An organic radical with 14 nuclei, in a field

An electron spin 1/2 has H = 1000 Sᶻ + Σ A S·I (model values, MHz) with 1 × ¹⁴N (I = 1, A = 60), 4 × ¹H (I = 1/2, A = 40) and 9 × ¹H (I = 1/2, A = −24). Bound the lowest energy E at M = Sᶻ + Σ Iᶻ = −6, 0 and 6.

Bounds are rounded outwards (lower ones down, upper ones up), and the pieces' minima and the coefficients in Hψ/ψ are rounded down. Gains and percentages come from the printed bounds.

A star of bonds has no sign problem, so by Perron–Frobenius each group's total spin K is maximal in the lowest state, K = (1, 2, 9/2). Give each a piece A S·K + βSᶻ − μm, with m = Sᶻ + Kᶻ. These sum to H − μM if Σβ = 1000 + 2μ, and then E ≥ μM + the sum of their minima. Their lower Breit–Rabi levels are −A/4 − μm − ½√(A²(K+½)² + 2Aβm + β²), or AK/2 ± β/2 − μm in the stretched states m = ±(K+½). With μ = 0, β = (527, 473, 0) gives E ≥ −296.714 − 279.486 − 54.000 = −630.2 at every M.

Barta's bound is E ≥ min Hψ/ψ for any ψ > 0, with the off-diagonal elements made negative. View a group as 2K qubits with n up, and take ψ = Π zⁿ. To the diagonal energy, flip-flops add −Σ|A|z(2K − n)/2 with the electron up, and −Σ|A|n/(2z) with it down.

M = −6. The basis state Sᶻ = −1/2, Kᶻ = (1, −2, −9/2) gives E ≤ −(1000 + 60×1 − 40×2 + 24×9/2)/2 = −544. With μ = −29.8 the minima are:
  A = 60, β = 833.7, at m = 1/2: −15 + 14.9 − ½√(90² + 50022 + 833.7²) ≥ −434.030
  A = 40, β = 213.5, at m = −5/2 (stretched): 40 − 106.75 − 74.5 ≥ −141.250
  A = −24, β = −106.8, at m = −4: 6 − 119.2 − ½√(120² − 20505.6 + 106.8²) ≥ −149.603
So E ≥ −434.030 − 141.250 − 149.603 + 178.8 = −546.083. With z = (14.36, 1.655, 0.2722), Hψ/ψ is at least:
  electron up, Σn = 1: −539.398 + 460.8n₁ + 53.1n₂ − 8.734n₃, least at (0, 0, 1): −548.132
  electron down, Σn = 2: −484 − 32.09n₁ − 32.085n₂ − 32.086n₃, least at (2, 0, 0): −548.18
So E ≥ −548.18 by Barta. Diagonalizing 9 states certifies [−546.06748, −546.06747], with ⟨Kᶻ⟩ ≈ (0.96, −1.96, −4.50).

M = 0. The basis state Sᶻ = −1/2, Kᶻ = (1, 2, −5/2) gives E ≤ −(1000 + 60×1 + 40×2 + 24×5/2)/2 = −600. With μ = 10 the minima are:
  A = 60, β = 355, at m = 1/2: −15 − 5 − ½√(90² + 21300 + 355²) ≥ −217.120
  A = 40, β = 303, at m = 3/2: −10 − 15 − ½√(100² + 36360 + 303²) ≥ −210.856
  A = −24, β = 362, at m = −2: 6 + 20 − ½√(120² + 34752 + 362²) ≥ −186.248
So E ≥ −217.120 − 210.856 − 186.248 = −614.224. With z = (6.26, 6.26, 6.26), Hψ/ψ is at least:
  electron up, Σn = 7: −1068.48 + 217.8n₁ + 145.2n₂ + 63.12n₃, least at (0, 0, 7): −626.64
  electron down, Σn = 8: −484 − 34.793n₁ − 23.195n₂ + 10.083n₃, least at (2, 4, 2): −626.2
So E ≥ −626.64 by Barta. Diagonalizing 30 states certifies [−604.9928, −604.9927], with ⟨Kᶻ⟩ ≈ (1.00, 1.99, −2.50).

M = 6. The basis state Sᶻ = −1/2, Kᶻ = (1, 2, 7/2) gives E ≤ −(1000 + 60×1 + 40×2 − 24×7/2)/2 = −528. With μ = 14 the minima are:
  A = 60, β = 309, at m = 1/2: −15 − 7 − ½√(90² + 18540 + 309²) ≥ −196.730
  A = 40, β = 262, at m = 3/2: −10 − 21 − ½√(100² + 31440 + 262²) ≥ −196.895
  A = −24, β = 457, at m = 3: 6 − 42 − ½√(120² − 65808 + 457²) ≥ −234.395
So E ≥ −196.730 − 196.895 − 234.395 + 84 = −544.02. With z = (16.55, 25.32, 44.87), Hψ/ψ is at least:
  electron up, Σn = 13: −7380.56 + 526.5n₁ + 526.4n₂ + 526.44n₃, least at (0, 4, 9): −537
  electron down, Σn = 14: −484 − 31.813n₁ − 20.79n₂ + 11.732n₃, least at (2, 4, 8): −536.93
So E ≥ −537 by Barta. Diagonalizing 9 states certifies [−533.5433, −533.5432], with ⟨Kᶻ⟩ ≈ (1.00, 2.00, 3.50).

Each bound's distance from the upper end of E's enclosure, relative to that end's gain below the basis state. The last two bounds optimize a log ψ that is quadratic in the n's:
M | gain | pieces | Barta | quadratic, lower | quadratic, upper
−6 | 2.06747 | 0.75% | 102% | −546.06749 (<0.01%) | −546.06747 (<0.01%)
0 | 4.9927 | 185% | 434% | −607.24 (45%) | −604.9916 (0.022%)
6 | 5.5432 | 189% | 62% | −533.5433 (<0.01%) | −533.5432 (<0.01%)